Casimir bounds for spins 5/2 on an octagonal bipyramid

All 10 sites have spin s = 5/2. H = Σ J Sᵢ·Sⱼ over 24 bonds:
J = 1 on the path 1–2–…–9, 1–8, 1–9, 1–10, 2–9, 2–10, 3–9, 3–10, 4–9, 4–10, 5–9, 5–10, 6–9, 6–10, 7–9, 7–10, 8–10
Bound E₀, the lowest of its 6.0×10⁷ energies, by splitting H into solvable pieces.

Bounds are rounded outwards (lower ones down, upper ones up). Gaps, the slack and its shares come from the printed numbers.

If H is a sum of pieces, E₀ is at least the sum of their lowest eigenvalues. S(A) sums the spins on the sites A, so S(A)² = Σ s(s+1) + 2Σ Sᵢ·Sⱼ. Two such spins of sizes a and b, coupled to c (written a ⊗ b → c), have S(A)·S(B) = [c(c+1) − a(a+1) − b(b+1)]/2. Images are under the 32 symmetries generated by (2 8)(3 7)(4 6), (9 10) and (1 2 3 4 5 6 7 8).

Minimizing each bond, E₀ ≥ −24×(5/2)×(5/2 + 1) = −210. That would need S₉·S(1…8) = −8×8.75 = −70, below its minimum −52.5.

A star is a site with some of its neighbours. A linear program shares the couplings among stars:
  0.5 S₉·S(1…8) ≥ −0.5×(5/2)×(20 + 1) = −26.25; likewise S₁₀·S(1…8)
  0.5 S₁·S(2,8,9,10) ≥ −0.5×(5/2)×(10 + 1) = −13.75 [8 images]
Pairs in several pieces get their full J: 2×0.5 = 1 on 1–2, 1–9 (and pairs equivalent by symmetry). So E₀ ≥ −2×26.25 − 8×13.75 = −162.5. No weights do better: ⟨Sᵢ·Sⱼ⟩ = −7.1875 on 1–2, 1–8, 2–3, 3–4, 4–5, 5–6, 6–7, 7–8; −6.5625 on 1–9, 1–10, 2–9, 2–10, 3–9, 3–10, 4–9, 4–10, 5–9, 5–10, 6–9, 6–10, 7–9, 7–10, 8–9, 8–10 obeys all such inequalities at this energy. But it makes S(1,2,9)² = 26.25 + 2×(−7.1875 − 2×6.5625) = −14.375, below its minimum 0.75.

Adding triangles:
  0.25 S(1,2,9)² ≥ 0.25×(1/2)×(3/2) = 0.1875 [16 images]
Pairs in several pieces get their full J: 2×0.5 = 1 on 1–2, 1–9 (and pairs equivalent by symmetry). Subtract the squares' s(s+1) terms, 12×8.75 = 105. So E₀ ≥ 16×0.1875 − 105 = −102. Bicliques such as S(9,10)·S(1…8) gain nothing.

S(A)², S(B)² and S(A)·S(B) commute, so mixed pieces are solvable too, bonded or not:
  S(9,10)·S(1…8) + (9/34) S(1…8)² is least at 5 ⊗ 9 → 4: (−50) + (9/34)×90 = −445/17
  −(9/34) S(1,2,3)·S(5,6,7) + (2/17) S(1,2,3)² + (2/17) S(5,6,7)² is least at 15/2 ⊗ 15/2 → 15: −(9/34)×(225/4) + (2/17)×(255/4) + (2/17)×(255/4) = 15/136 [4 images]
  −(1/2) S(1,5)·S(3,7) + (9/68) S(1,5)² + (9/68) S(3,7)² is least at 5 ⊗ 5 → 10: −(1/2)×25 + (9/68)×30 + (9/68)×30 = −155/34 [2 images]
Pairs in several pieces get their full J: 9/17 + 2×4/17 = 1 on 1–2; 9/17 + 4/17 − 9/34 − 1/2 = 0 on 1–3; 9/17 − 2×9/34 = 0 on 1–4; 9/17 + 9/34 − 3×9/34 = 0 on 1–5 (and pairs equivalent by symmetry). Subtract the squares' s(s+1) terms, 6×(35/4) = 105/2. So E₀ ≥ −445/17 + 4×15/136 − 2×155/34 − 105/2 = −1485/17.

Any state's mean energy bounds E₀ from above. A collinear state with 2, 4, 6, 8 down frustrates 1–9, 1–10, 3–9, 3–10, 5–9, 5–10, 7–9, 7–10 and gives −16×6.25 + 8×6.25 = −50. In a coupled state Sᵢ acts as gᵢS(A) (projection theorem), with g = 1 at first. Joining A to B adds the energy K times the product S(A)·S(B), where K = Σ J gᵢgⱼ over the bonds between them:
  Align S(1,3,5,7) to 10: g = 1/4.
  Align S(2,4,6,8) to 10: g = 1/4.
  Align S(9,10) to 5: g = 1/2.
  S(1,3,5,7) with S(2,4,6,8), 10 ⊗ 10 → 9: product (90 − 110 − 110)/2 = −65, K = 8×1×(1/4)×(1/4) = 0.5, energy −32.5; g scales by 1/2 and 1/2.
  S(1…8) with S(9,10), 9 ⊗ 5 → 4: product (20 − 90 − 30)/2 = −50, K = 16×1×(1/8)×(1/2) = 1, energy −50.
So E₀ ≤ −32.5 − 50 = −82.5, with S = 4.

method | certified E₀ | relative gap to −84.311
24 bonds | ≥ −210.000 | 149%
+ 582 stars | ≥ −162.500 | 93%
+ 16 triangles | ≥ −102.000 | 21%
+ 271 bicliques | ≥ −102.000 | 21%
7 pieces as above | ≥ −87.353 | 3.6%
SDP, ⟨O†O⟩ ≥ 0 for O linear in the spins (6 moments, <0.1 s) | ≥ −105.001 | 25%
SDP, O quadratic (76 moments, <0.1 s) | ≥ −84.954 | 0.76%
collinear | ≤ −50.000 | 41%
coupled | ≤ −82.500 | 2.1%
matrix-product state (80 multiplets kept, S = 4, 5 s) | ≤ −84.311 | 0

Uncertified ⟨Sᵢ·Sⱼ⟩, averaged over images, in the matrix-product state (coupled state in brackets): −4.29 (−4.06) on 1–2, −3.12 (−3.13) on 1–9. The last split's slack, −84.311 + 87.353 = 3.042, divides among its pieces by how far their means in that state (from unrounded correlations) exceed their minima:
piece | mean | minimum | share with images
−(9/34) S(1,2,3)·S(5,6,7) + (2/17) S(1,2,3)² + (2/17) S(5,6,7)² | 0.733 | 15/136 | 82%
−0.5 S(1,5)·S(3,7) + (9/68) S(1,5)² + (9/68) S(3,7)² | −4.285 | −155/34 | 18%
S(9,10)·S(1…8) + (9/34) S(1…8)² | −26.174 | −445/17 | <0.5%